Bose–Hubbard model on the triangular lattice at filling 1/2

Each site of the infinite triangular lattice holds any number of bosons, n = b†b. A site has 6 neighbours.
H = −Σ_⟨ij⟩ K_ij + Σ u_i, with K_ij = b_i†b_j + h.c. and u = 3n(n − 1).
Bound e, the lowest energy per site at mean density ⟨n⟩ = 1/2.

Bounds and percentage ranges are rounded outwards (lower ends down, upper ends up). Gaps and other percentages come from the printed numbers.

Anderson's bound writes H as a sum of overlapping cluster Hamiltonians h, each at least its lowest level. A chemical potential handles the density: replacing u by v = u + 3.4n shifts e by 1.7. Each h conserves N = Σ n, so small N can be diagonalized (levels at or near the minimum are rounded down, to certified floors). For the tail of large N, h is bounded by a sum of one-site floors, since ±K_ij ≤ n_i + n_j.
A bond has h = −K₁₂ + (1/6)(v₁ + v₂). On |1, 1⟩, |2, 0⟩ (symmetrized) it is [17/15, −2; −2, 32/15]. For N = 0…2 the lowest levels are 0, −0.4334, −0.428. For whole n the floor is 0.5n² − (14/15)n ≥ 0.6n − 16/15 on each end, so h ≥ 0.6N − 32/15, which is at least −0.3334 from N = 3 on. So e ≥ −1.7 + 3 × (−0.4334) ≥ −3.001.

For the star of bonds around a site, let h be 0.54u + 2.03n at the centre, plus the mean of 0.46u + 2.02n − 3K over its 6 neighbours. For N = 0…7 the lowest levels are 0, −0.306, −0.485, −0.5691, −0.5691, −0.491, −0.336, −0.104, and none is below 0.205 from there to N = 11. For whole n the floor is 1.62n² − 2.59n ≥ 0.3n − 1.27 on the centre and 0.23n² − (59/150)n ≥ 0.3n − 7/15 on each of 6 tips, so h ≥ 0.3N − 4.07, which is at least −0.47 from N = 12 on. The stars add up to H with u replaced by u + 4.05n, so e ≥ −2.025 − 0.5691 ≥ −2.595.

Trial states bound e from above. The best Gutzwiller product of one-site states that was found has probabilities P(0), P(1), … ≈ 0.561, 0.381, 0.055, 0.003, <0.001, … with |⟨b⟩| = 0.69. From its unrounded amplitudes, on-site energy 0.3824 and hopping −2.853 give e ≤ −2.470. Products of clusters of 2 sites, holding 1/6 of the bonds, give −2.473. Those of 3 sites, holding 1/3 of the bonds, give −2.477. Those of 4 sites, holding 5/12 of the bonds, give −2.480.

In the table, a cluster's bonds first have equal weights within a class, each with its share of its ends. Then each u, n and bond gets its own weight. The chemical potential is optimized for every entry. Sectors up to the listed N are certified one by one, on symmetric states, which hold the lowest level by Perron–Frobenius. A double star is a bond and every bond that touches it. A star's rim is the bonds among its tips. Gaps from the reweighted bounds to −2.480 are relative to T = 2.85, the size of the hopping energy in the cluster product.
clusters | sites | N ≤ | states in the largest sector | e ≥ (equal) | e ≥ (reweighted) | gap | seconds
bonds | 2 | 24 | 13 | −3.001 | −3.001 | 18% | 0.05
triangles | 3 | 5 | 5 | −2.733 | −2.733 | 8.9% | 0.02
two triangles on one bond | 4 | 6 | 30 | −2.715 | −2.713 | 8.2% | 0.07
stars | 7 | 12 | 227 | −2.596 | −2.595 | 4.0% | 0.3
stars with their rims | 7 | 12 | 1725 | −2.602 | −2.594 | 4.0% | 0.6
double stars | 10 | 17 | 74047 | −2.574 | −2.570 | 3.2% | 30

Once averaged over the lattice's symmetries, a state has the same ⟨n⟩, ⟨u⟩ and ⟨K⟩ throughout each class, and reweighting exploits that. The optimum of the equally weighted double stars has these uncertified averages:
part | averages | its best share of the class's u or K
α: 2 sites of degree 6 | ⟨n⟩ = 0.50, ⟨u⟩ = 0.320 | 0.64
β: 6 sites of degree 1 | ⟨n⟩ = 0.50, ⟨u⟩ = 0.284 | 0.21
γ: 2 sites of degree 2 | ⟨n⟩ = 0.50, ⟨u⟩ = 0.303 | 0.15
1 bond α–α | ⟨K⟩ = 0.95 | 0.20
6 bonds α–β | ⟨K⟩ = 0.96 | 0.49
4 bonds α–γ | ⟨K⟩ = 0.96 | 0.31
After reweighting, ⟨u⟩ = 0.311 on sites and ⟨K⟩ = 0.96 on bonds. Leaving the weights of n, of u or of the bonds unoptimized gives −2.571, −2.573 or −2.574. With all weights free, also making equivalent sites agree on every P(n) up to n = 4 adds nothing visible. At the reweighted optimum (−2.570) the 10-site cluster has N = 5, and P(n) ≈ 0.550, 0.401, 0.048, 0.001, <0.001, … on a site of degree 6, against 0.559, 0.384, 0.054, 0.003, <0.001, … in the cluster product. Thus −2.570 ≤ e ≤ −2.480, and the Gutzwiller bound is too high by 0.35% to 3.6% of T.

With the hopping scaled by s, using reweighted stars with their rims:
s | e ≥ | Gutzwiller e ≤ | its largest |⟨b⟩|
1/4 | −0.532 | −0.471 | 0.61
1/2 | −1.181 | −1.087 | 0.66
3/4 | −1.877 | −1.765 | 0.68
5/4 | −3.322 | −3.189 | 0.69
3/2 | −4.056 | −3.916 | 0.70
2 | −5.534 | −5.384 | 0.70
As e is concave in s, the true hopping energy at s = 1 is at least (−5.534 + 2.48)/1 = −3.054 and at most (−2.48 + 1.181)/0.5 = −2.598.